Ground-state phase diagram of the Ising model on the kagome bilayer

The infinite kagome bilayer consists of the integer points (x, y, z) with z = 0 or 1, and x and y not both even, with metric R² = x² + xy + y² + z². Each site has a spin σ = ±1, and H = Σ J σᵢσⱼ − Σ h σᵢ, counting each pair once, with couplings labelled by symmetry class.

class | R² | example | pairs per site
1 | 1 | (1,0,0) to (0,1,0), Δz = 0 | 2
1′ | 1 | (1,0,0) to (1,0,1), Δz = ±1 | 1/2
3 | 3 | (−1,0,0) to (0,1,0) | 2

Bound the ground-state energy per site, E₀, for all real J₁, J₁′, J₃ and h.

With spatial averages M = ⟨σ⟩ and C = ⟨σᵢσⱼ⟩, the energy per site is E = −hM + 2J₁C₁ + (1/2)J₁′C₁′ + 2J₃C₃. An inequality that holds in every state of a small cluster can be averaged over all the cluster's symmetry images. That makes it a linear constraint on these moments in any configuration, periodic or not. Below, a, b, c, … are the values on a cluster's sites, in order, and brackets give the classes of their pairs. A star marks the image under reversal of all spins.

On the pair a (−1,0,0), b (0,1,0) [in class 3], L₁ = ⟨(1−a)(1−b)⟩ = 1 − 2M + C₃ ≥ 0.
On (1,0,0), (1,0,1) [in class 1′], L₂ = ⟨(1−a)(1−b)⟩ = 1 − 2M + C₁′ ≥ 0.
On (1,0,0), (0,1,0) [in class 1], L₃ = ⟨(1−a)(1−b)⟩ = 1 − 2M + C₁ ≥ 0.
On the triangle a (1,0,0), b (−1,1,0), c (0,1,0) [ac, bc in class 1; ab in 3], ⟨(a+b−c)²⟩ = 3 − 4C₁ + 2C₃ ≥ 1, as the sum is odd, so L₄ = 1 − 2C₁ + C₃ ≥ 0.
On (1,−1,0), (−1,0,0), (0,1,0) [all pairs in class 3], (a+b+c)² ≥ 1 gives L₅ = 1 + 3C₃ ≥ 0.
On (1,0,0), (0,1,0), (1,1,0) [all pairs in class 1], (a+b+c)² ≥ 1 gives L₆ = 1 + 3C₁ ≥ 0.

These and their starred images, with the obvious 1 − C₁′ ≥ 0 and 1 − C₃ ≥ 0, enclose a polytope with 18 vertices, listed here up to reversal. As E is linear, its least value at a vertex bounds E₀ from below.

vertex | k with Lₖ = 0 | M | C₁ | C₁′ | C₃ | E
I | 1, 2, 3, 4 | 1 | 1 | 1 | 1 | (4J₁ + J₁′ + 4J₃ − 2h)/2
II | 1, 3, 5, 6 | 1/3 | −1/3 | 1 | −1/3 | (3J₁′ − 4J₁ − 4J₃ − 2h)/6
III | 1, 2, 3, 5, 6 | 1/3 | −1/3 | −1/3 | −1/3 | (−4J₁ − J₁′ − 4J₃ − 2h)/6
IV | 2, 2*, 4 | 0 | 1 | −1 | 1 | (4J₁ − J₁′ + 4J₃)/2
V | 2, 2*, 5, 6 | 0 | −1/3 | −1 | −1/3 | (−4J₁ − 3J₁′ − 4J₃)/6
VI | 1, 4, 5 | 1/3 | 1/3 | 1 | −1/3 | (4J₁ + 3J₁′ − 4J₃ − 2h)/6
VII | 1, 2, 4, 5 | 1/3 | 1/3 | −1/3 | −1/3 | (4J₁ − J₁′ − 4J₃ − 2h)/6
VIII | 2, 2*, 4, 5 | 0 | 1/3 | −1 | −1/3 | (4J₁ − 3J₁′ − 4J₃)/6
IX | 3, 6 | 1/3 | −1/3 | 1 | 1 | (3J₁′ + 12J₃ − 4J₁ − 2h)/6
X | 2, 3, 6 | 1/3 | −1/3 | −1/3 | 1 | (12J₃ − 4J₁ − J₁′ − 2h)/6
XI | 2, 2*, 6 | 0 | −1/3 | −1 | 1 | (12J₃ − 4J₁ − 3J₁′)/6

Periodic structures realize these:
I: σ = +1 everywhere.
II: σ = −1 only where x ≡ 0 mod 2 (6-site cell).
III: σ = −1 only at (1,1,0), (0,1,1), with periods (2,0,0), (0,2,0) (6-site cell).
IV: σ = −1 only where z ≡ 1 mod 2 (6-site cell).
V: σ = −1 only where x + z ≡ 0 mod 2 (6-site cell).
VI: σ = −1 only where y ≡ 1 mod 4 (12-site cell).
VII: σ = −1 only where y + 2z ≡ 1 mod 4 (12-site cell).
VIII: σ = −1 only where y + 2z ≡ 0, 3 mod 4 (12-site cell).
IX: σ = −1 only where x − y ≡ 0 mod 3 (18-site cell).
X: σ = −1 only where x − y − z ≡ 0 mod 3 (18-site cell).
XI: σ = −1 only where 2x − 2y + z ≡ 0, 3, 5 mod 6 (18-site cell).

As all 18 are realized, the bound is always exact. A realized vertex is a ground state wherever no adjacent vertex (in brackets) is lower, for example:
IX: 4J₁ ≥ h (I), J₃ ≤ 0 (II), h ≥ 0 (IX*), J₁′ ≤ 0 (X).
X: 4J₁ + J₁′ ≥ h (I), J₃ ≤ 0 (III), J₁′ ≥ 0 (IX), h ≥ J₁′ (XI).
XI: J₁ ≥ 0 (IV), J₃ ≤ 0 (V), J₁′ ≥ h (X), J₁′ + h ≥ 0 (X*).

The last table starts from the box in which each moment has its own range, and admits the Lₖ by cluster size. It counts the region's vertices and those that a structure realizes. The searches whose results were kept took 0.01 s, with candidate clusters and inequalities already listed.

inequalities | vertices | realized | relative volume
none | 16 | 2 | 7.71
up to 2 sites | 9 | 3 | 1.93
up to 3 sites | 18 | 18 | 1.00